SU(2) fermions at fillings 1/5, 9/10 and 3/2 of the lowest Landau level, with dipolar repulsion

Fermions with two degenerate flavours on the infinite plane are confined to the lowest Landau level, with ν particles per flux quantum. Lengths are in magnetic lengths. Parallel dipoles stand side by side in a frozen Gaussian transverse state with oscillator length 0.3. The net contact term is tuned to zero, and the rest falls as 1/r³. The pair potential is v(r) = (4/√π) ∫₀^∞ s² exp(−s²r²) ds/(1 + 0.18s²)^(3/2). We bound ε, the least interaction energy per particle less the uniform mean field, over all flavour states, in this projected model.

Bounds are rounded outwards: lower ones and their terms down, and upper ones (the trial states' energies) up. Gaps and percentages come from the printed numbers.

The guiding centres Rⱼ have a structure factor s = ⟨|Σⱼ exp(ik·Rⱼ)|²⟩/N ≥ 0, averaged over angles and without the mean density's peak. Write x = k² and [f] = ∫s f exp(−x/2) dx. A particle has on average aₘ = 2ν − 2(−1)ᵐ + [Lₘ] ≥ 0 partners of relative angular momentum m, with Laguerre's Lₘ(x). Swapping a pair's flavours gives −(−1)ᵐ, so the SU(2) generators' structure factor, also nonnegative, has moments [Lₘ]′ = 3 − (3/2)aₘ for even m and −3 + (1/2)aₘ for odd m. Pairs of holes can't be negative in number either, so aₘ ≥ 12 − 12/ν for odd m and 4 − 4/ν for even m. With U = v̂/(4π), ε = ε₀ + [U]/2, where ε₀ = −½∫U exp(−x/2) dx = −0.879469, rounded down. Since s ≥ 0, any W ≤ U has [W] ≤ [U], and any Y ≥ 0 has [Y] ≥ 0. A certificate is a W whose moment the constraints bound from below. Interval arithmetic proves each inequality for all x > 0.

ν = 1/5.
W = 0.88L₀ + 0.08L₁ = 0.96 − 0.08x ≤ U

x | 0.5 | 1 | 2.5 | 4 | 7 | 10 | 15
U | 1.029 | 0.930 | 0.768 | 0.673 | 0.555 | 0.480 | 0.397
W | 0.920 | 0.880 | 0.760 | 0.640 | 0.400 | 0.160 | −0.240

So [W] = 1.6 − 1.92ν + 0.88a₀ + 0.08a₁, and ε ≥ −0.879469 + 0.608000 = −0.271469.

ν = 9/10.
W = 0.5883L₀ − 0.0005L₁ − 0.0039L₂ = 0.5839 + 0.0083x − 0.0039x²/2 ≤ U
Y = 0.0018L₀ − 0.001L₁ + 0.0026L₂ = 0.0034 − 0.0042x + 0.0026x²/2 ≥ 0

x | 0.5 | 1 | 1.6 | 4 | 8.5 | 15
U | 1.029 | 0.930 | 0.851 | 0.673 | 0.514 | 0.397
W | 0.588 | 0.590 | 0.592 | 0.586 | 0.514 | 0.270
Y | 0.002 | 0.001 | 8×10⁻⁶ | 0.007 | 0.062 | 0.233

So [W] − [Y]′ = 1.1536 − 1.1678ν + 0.591a₀, and ε ≥ −0.87947 + 0.05129 = −0.82818.

ν = 3/2.
W = 0.828L₀ + 0.052L₁ = 0.88 − 0.052x ≤ U

x | 0.5 | 1 | 2 | 4 | 7 | 10 | 15
U | 1.029 | 0.930 | 0.810 | 0.673 | 0.555 | 0.480 | 0.397
W | 0.854 | 0.828 | 0.776 | 0.672 | 0.516 | 0.360 | 0.100

So [W] = 0.224 + 0.828(a₀ − 4/3) + 0.052(a₁ − 4), and ε ≥ −0.87947 + 0.11200 = −0.76747.

Upper bounds come from Hartree–Fock states with full flavours and one partly filled. Uniform occupation f of a flavour gives its particles fε₀. Each crystal starts as named and is iterated towards self-consistency, which changes its pattern where marked. One crystal with nearly the same aₘ as another is left out.

State | ν = 1/5 | ν = 9/10 | ν = 3/2
uniform occupation | −0.17589 | −0.7915 | −0.7328
stripes | −0.22151 (period 4.3) | −0.7947 (period 5.3) | −0.7476 (period 3.8)
triangular Wigner crystal | −0.23485 | −0.7954 (of holes) | −0.7494
triangular crystal of 2-particle bubbles | −0.22939 (relaxed to a honeycomb) | – | −0.7458

Optimized lower bounds follow, first from the pair constraints up to a given m, and last with one group of them left out.

Constraints | ν = 1/5 | ν = 9/10 | ν = 3/2 | Time
s ≥ 0 alone | −0.87947 | −0.8795 | −0.8795 | –
m ≤ 1 | −0.26524 | −0.8454 | −0.7673 | 0.03 s
m ≤ 3 | −0.24245 | −0.8282 | −0.7673 | 0.04 s
m ≤ 5 | −0.23928 | −0.8276 | −0.7673 | 0.05 s
m ≤ 7 | −0.23886 | −0.8270 | −0.7673 | 0.06 s
m ≤ 11 | −0.23886 | −0.8263 | −0.7671 | 0.08 s
m ≤ 15 | −0.23883 | −0.8262 | −0.7671 | 0.1 s
m ≤ 19 | −0.23880 | −0.8262 | −0.7671 | 0.2 s
m ≤ 19 without aₘ ≥ 0 | −0.87947 | −0.8795 | −0.7671 | –
m ≤ 19 without the flavour channel | −0.23880 | −0.8277 | −0.7671 | –
m ≤ 19 without hole pairs | – | – | −0.8795 | –

With gaps relative to the best trial energy:
At ν = 1/5, −0.23880 ≤ ε ≤ −0.23485 (1.7%); at maximal polarization, the pair constraints of the one partly filled flavour give ε ≥ −0.23875.
At ν = 9/10, −0.8262 ≤ ε ≤ −0.7954 (3.9%); at maximal polarization, the pair constraints of the one partly filled flavour give ε ≥ −0.7956.
At ν = 3/2, −0.7671 ≤ ε ≤ −0.7494 (2.4%); at maximal polarization, the pair constraints of the one partly filled flavour give ε ≥ −0.7653.

The first amplitudes at the relaxations' optima are uncertified, and 0 means under 0.0005.

m | 0 | 1 | 2 | 3 | 4 | 5 | 6 | 7
pseudopotential Vₘ | 0.982 | 0.136 | 0.0491 | 0.0261 | 0.0167 | 0.0118 | 0.00889 | 0.00701
ν = 1/5: aₘ with pair constraints | 0 | 0 | 0 | 0 | 0 | 0 | 0 | 0
in the best trial state | 0 | 0.01 | 0 | 0.17 | 0 | 0.71 | 0 | 1.38
ν = 9/10: aₘ with pair constraints | 0 | 2.43 | 3.20 | 0.46 | 0.62 | 3.11 | 0.75 | 5.48
in the best trial state | 0 | 3.56 | 0 | 3.56 | 0 | 3.56 | 0 | 3.56
ν = 3/2: aₘ with pair constraints | 1.33 | 4.00 | 1.40 | 5.57 | 1.68 | 4.00 | 1.33 | 4.00